An exciton in a polarizable monolayer in a magnetic field

The Rytova–Keldysh attraction with screening length r₀ = 1 is v = ∫₀^∞ e^(−t) dt/√(r² + t²). In excitonic units the relative motion in the continuum plane has H = −½∇² + V, with V = −v + 0.005r² for equal masses and zero pseudomomentum in a field B = 0.2. Enclose E, the lowest level with angular momentum m = 3.

Bounds are rounded outwards (lower ones down, upper ones up), and coefficients so as to lower each tangent and raise the parabola. Gaps and percentages come from the printed numbers.

On radial functions, with measure r dr, H = −½(d²/dr² + (1/r)d/dr) + 4.5/r² + V. Near 0, v ≈ ln(1.123/r) + r, and far out v ≈ 1/r − 1/r³. Since V ≥ −1/r, the Coulomb level with no nodes, n = 7/2, gives E ≥ −1²/(2·3.5²) = −2/49. V is convex in 1/r, so it lies above its tangent at r = 5.2, 0.396 − 2.328/r. Hence E ≥ 0.396 − 2.328²/(2·3.5²) ≥ 0.1747. V is concave in r², so it lies below the parabola −0.2486 + 0.007392r² that touches at r = 5.8. Its frequency is ω = √0.014784, so E ≤ −0.2486 + 4ω ≤ 0.2378.

The positive function ψ = r³ (r + 76)^(562.4) exp(−7.59r) has
  Hψ/ψ = V − 28.80405 + 0.665/r + 4294.516/(r + 76) − 157865.68/(r + 76)².
Interval arithmetic shows that this exceeds 0.217 everywhere, so by Barta's theorem E does too.
Some values, each from the unrounded v:
r | r·v | V | tangent | parabola | Hψ/ψ
0.2 | 0.379 | −1.90 | −11.2 | −0.248 | 1.79
0.5 | 0.592 | −1.18 | −4.26 | −0.247 | 0.505
1 | 0.755 | −0.750 | −1.93 | −0.241 | 0.258
3 | 0.930 | −0.265 | −0.380 | −0.182 | 0.218
4 | 0.955 | −0.159 | −0.186 | −0.130 | 0.218
5 | 0.968 | −0.0687 | −0.0696 | −0.0638 | 0.218
8 | 0.986 | 0.197 | 0.105 | 0.224 | 0.228
10 | 0.991 | 0.401 | 0.163 | 0.491 | 0.255
30 | 0.999 | 4.47 | 0.318 | 6.40 | 2.15

Temple's E ≥ ⟨H⟩ − variance/(ρ − ⟨H⟩) needs a floor ρ under all but one level of m = 3. The tangent at r = 6, with n = 9/2, gives 0.5333 − 3.097²/(2·4.5²) ≥ 0.2964. Counting nodes in a staircase below V gives ρ = 0.426. The trial φ = r³ (1 + 0.86r)exp(−0.86r) has Hφ = r³ (2.9584 − 0.318028r)exp(−0.86r) + Vφ, so ⟨H⟩ ≈ 0.2465 − 0.1921 + 0.1735 = 0.2279, the first term being kinetic, with variance 0.00371. Subtracting 0.00371/0.198 gives E ≥ 0.209.

Lehmann's and Ritz's bounds from r³ (1 + αr)exp(−αr), with a geometric sequence of α chosen afresh in each row. The moments (uncertified) are Ritz's, and the variance is that of the mixture with the highest Temple bound. Gaps are relative to the last ⟨v⟩.
functions | first α | ratio | ⟨r⟩ | ⟨v⟩ | variance | lower | upper | gap/⟨v⟩ | seconds, given the α
1 | 0.86 | – | 5.60 | 0.192 | 0.0037 | 0.209 | 0.228 | 0.099 | 0.004
2 | 1 | 1.2 | 5.50 | 0.192 | 0.0013 | 0.2162 | 0.2220 | 0.030 | 0.004
3 | 0.75 | 1.2 | 5.48 | 0.191 | 5.6e-4 | 0.2183 | 0.2207 | 0.013 | 0.006
5 | 0.9 | 1.2 | 5.47 | 0.191 | 1.3e-4 | 0.21969 | 0.22003 | 0.0018 | 0.007
8 | 0.6 | 1.2 | 5.47 | 0.191 | 1.3e-5 | 0.219938 | 0.219972 | 1.8e-4 | 0.01
12 | 0.5 | 1.2 | 5.47 | 0.191 | 8.0e-7 | 0.2199657 | 0.2199686 | 1.5e-5 | 0.01
17 | 0.3 | 1.2 | 5.47 | 0.191 | 8.4e-8 | 0.21996789 | 0.21996827 | 2.0e-6 | 0.02

So 0.21996789 ≤ E ≤ 0.21996827. Half of the variance comes from r < 6.7 with one function, and from r < 7.8 with 17. Relative to ⟨v⟩, the earlier lower bounds fall short of the best upper one by 137% (Coulomb), 24% (tangent) and 1.6% (Barta).

Some low levels:
m, level | tangent | parabola | lower | upper
0, 1 | −0.713 | −0.322 | −0.53880 | −0.53875
1, 1 | −0.1536 | −0.0464 | −0.10984 | −0.10981
0, 2 | −0.1536 | 0.1089 | −0.01674 | −0.01668
2, 1 | 0.0361 | 0.1089 | 0.07918 | 0.07920
1, 2 | 0.0361 | 0.2378 | 0.16017 | 0.16019
0, 3 | 0.0361 | 0.3564 | 0.24447 | 0.24463
So 2p lies at least 0.093 below 2s.